The zero-point energy of springs on a graph of six sites and nine bonds

Each site has a position x and a momentum p = −i∂/∂x. Enclose the lowest eigenvalue E₀ of
  (a) 2H = Σ pᵢ² + x₁² + x₂² + 2x₃² + 2x₄² + 2x₅² + 2x₆² + (x₁ − x₂)² + 2(x₁ − x₃)² + (x₂ − x₄)² + 2(x₃ − x₄)² + 2(x₃ − x₅)² + 2(x₃ − x₆)² + 4(x₄ − x₅)² + 4(x₄ − x₆)² + 4(x₅ − x₆)²
  (b) 2H = Σ pᵢ² + 3x₁² + 3x₂² + 3x₃² + 3x₄² + 3x₅² + 4x₆² + 4(x₁ − x₂)² + 4(x₁ − x₃)² + 4(x₂ − x₄)² + 2(x₃ − x₄)² + 3(x₃ − x₅)² + 3(x₃ − x₆)² + 3(x₄ − x₅)² + 3(x₄ − x₆)² + 4(x₅ − x₆)²

Bounds are rounded outwards (lower ones down, upper ones up), and the rounded matrix W has its diagonal lowered where the proof needs it. Percentages come from the rounded numbers as printed.

(a) The potential is xᵀKx/2, with K = [[4, −1, −2, 0, 0, 0], [−1, 3, 0, −1, 0, 0], [−2, 0, 10, −2, −2, −2], [0, −1, −2, 13, −4, −4], [0, 0, −2, −4, 12, −4], [0, 0, −2, −4, −4, 12]]. Dropping the springs gives E₀ ≥ 1 + 2√2 ≥ 3.8284, and a product of Gaussians gives E₀ ≤ ½Σ√Kᵢᵢ = 1 + 5√3/2 + √10/2 + √13/2 ≤ 8.7141. The exact answer is ½ tr √K, so let W be a rounded, symmetric √K. With A = ∇ + Wx and R = K − W², 2H = A†·A + ΣWᵢᵢ + xᵀRx. If R is diagonally dominant then R ⪰ 0, and ½ tr W is a lower bound. The energy of the state exp(−xᵀWx/2) exceeds that by ¼ tr(RW⁻¹), which is at most (tr R)/(4w) if W ⪰ w > 0.

Keeping only the diagonal and the bonds, take W = [[1.7, −0.3, −0.4, 0, 0, 0], [−0.3, 1.5, 0, −0.2, 0, 0], [−0.4, 0, 2.9, −0.4, −0.4, −0.4], [0, −0.2, −0.4, 3.3, −0.7, −0.7], [0, 0, −0.4, −0.7, 3.1, −0.7], [0, 0, −0.4, −0.7, −0.7, 3.1]].
Then R = [[0.86, −0.04, −0.16, −0.22, −0.16, −0.16], [−0.04, 0.62, −0.2, −0.04, −0.14, −0.14], [−0.16, −0.2, 0.95, −0.08, −0.16, −0.16], [−0.22, −0.04, −0.08, 0.93, −0.17, −0.17], [−0.16, −0.14, −0.16, −0.17, 1.25, −0.31], [−0.16, −0.14, −0.16, −0.17, −0.31, 1.25]], whose diagonal dominates by 0.12, 0.06, 0.19, 0.25, 0.31, 0.31. So E₀ ≥ 7.8. Gershgorin's discs give w = 1, and E₀ ≤ 7.8 + 5.86/(4·1) = 9.265, which does not improve on the earlier upper bound.

Take W = [[1.85, −0.3, −0.4, −0.05, −0.05, −0.05], [−0.3, 1.6, −0.05, −0.2, −0.05, −0.05], [−0.4, −0.05, 3, −0.4, −0.4, −0.4], [−0.05, −0.2, −0.4, 3.4, −0.7, −0.7], [−0.05, −0.05, −0.4, −0.7, 3.25, −0.7], [−0.05, −0.05, −0.4, −0.7, −0.7, 3.25]].
Then R = [[0.32, 0, −0.135, −0.0275, 0.01, 0.01], [0, 0.3025, −0.01, −0.105, 0.0325, 0.0325], [−0.135, −0.01, 0.3575, −0.03, −0.0825, −0.0825], [−0.0275, −0.105, −0.03, 0.2575, −0.0075, −0.0075], [0.01, 0.0325, −0.0825, −0.0075, 0.2925, −0.105], [0.01, 0.0325, −0.0825, −0.0075, −0.105, 0.2925]], whose diagonal dominates by 0.1375, 0.1225, 0.0175, 0.08, 0.055, 0.055. So E₀ ≥ 8.175. Gershgorin's discs give w = 0.95, and E₀ ≤ 8.175 + 1.8225/(4·0.95) = 2631/304 ≤ 8.6547.

Hence 8.175 ≤ E₀ ≤ 8.6547, a gap of 9.9% of the upper bound on what the springs add (8.6547 − 3.8284 = 4.8263). Numerically (uncertified) E₀ ≈ 8.3548, so the upper bound has 63% of the slack.

(b) Now K = [[11, −4, −4, 0, 0, 0], [−4, 11, 0, −4, 0, 0], [−4, 0, 15, −2, −3, −3], [0, −4, −2, 15, −3, −3], [0, 0, −3, −3, 13, −4], [0, 0, −3, −3, −4, 14]]. Without springs, E₀ ≥ 1 + 5√3/2 ≥ 5.3301, and a product of Gaussians gives E₀ ≤ ½Σ√Kᵢᵢ = √11 + √13/2 + √14/2 + √15 ≤ 10.8633.

Keeping only the diagonal and the bonds, take W = [[2.9, −0.6, −0.6, 0, 0, 0], [−0.6, 2.9, 0, −0.6, 0, 0], [−0.6, 0, 3.6, −0.3, −0.5, −0.5], [0, −0.6, −0.3, 3.6, −0.5, −0.5], [0, 0, −0.5, −0.5, 3.3, −0.6], [0, 0, −0.5, −0.5, −0.6, 3.4]].
Then R = [[1.87, −0.52, −0.1, −0.54, −0.3, −0.3], [−0.52, 1.87, −0.54, −0.1, −0.3, −0.3], [−0.1, −0.54, 1.09, −0.34, 0, 0.05], [−0.54, −0.1, −0.34, 1.09, 0, 0.05], [−0.3, −0.3, 0, 0, 1.25, −0.48], [−0.3, −0.3, 0.05, 0.05, −0.48, 1.58]], whose diagonal dominates by 0.11, 0.11, 0.06, 0.06, 0.17, 0.4. So E₀ ≥ 9.85. Gershgorin's discs give w = 1.7, and E₀ ≤ 9.85 + 8.75/(4·1.7) = 7573/680 ≤ 11.1368, which does not improve on the earlier upper bound.

Take W = [[3.16, −0.64, −0.6, −0.1, −0.06, −0.06], [−0.64, 3.16, −0.1, −0.6, −0.06, −0.06], [−0.6, −0.1, 3.72, −0.34, −0.48, −0.48], [−0.1, −0.6, −0.34, 3.72, −0.48, −0.48], [−0.06, −0.06, −0.48, −0.48, 3.44, −0.62], [−0.06, −0.06, −0.48, −0.48, −0.62, 3.6]].
Then R = [[0.2276, −0.0824, −0.0276, 0.0424, −0.0156, −0.006], [−0.0824, 0.2276, 0.0424, −0.0276, −0.0156, −0.006], [−0.0276, 0.0424, 0.2152, −0.0512, −0.066, 0.0108], [0.0424, −0.0276, −0.0512, 0.2152, −0.066, 0.0108], [−0.0156, −0.0156, −0.066, −0.066, 0.314, −0.1032], [−0.006, −0.006, 0.0108, 0.0108, −0.1032, 0.1876]], whose diagonal dominates by 0.0536, 0.0536, 0.0172, 0.0172, 0.0476, 0.0508. So E₀ ≥ 10.4. Gershgorin's discs give w = 1.7, and E₀ ≤ 10.4 + 1.3872/(4·1.7) = 10.604.

Hence 10.4 ≤ E₀ ≤ 10.604, a gap of 3.9% of the upper bound on what the springs add (10.604 − 5.3301 = 5.2739). Numerically E₀ ≈ 10.4983, so the upper bound has 52% of the slack.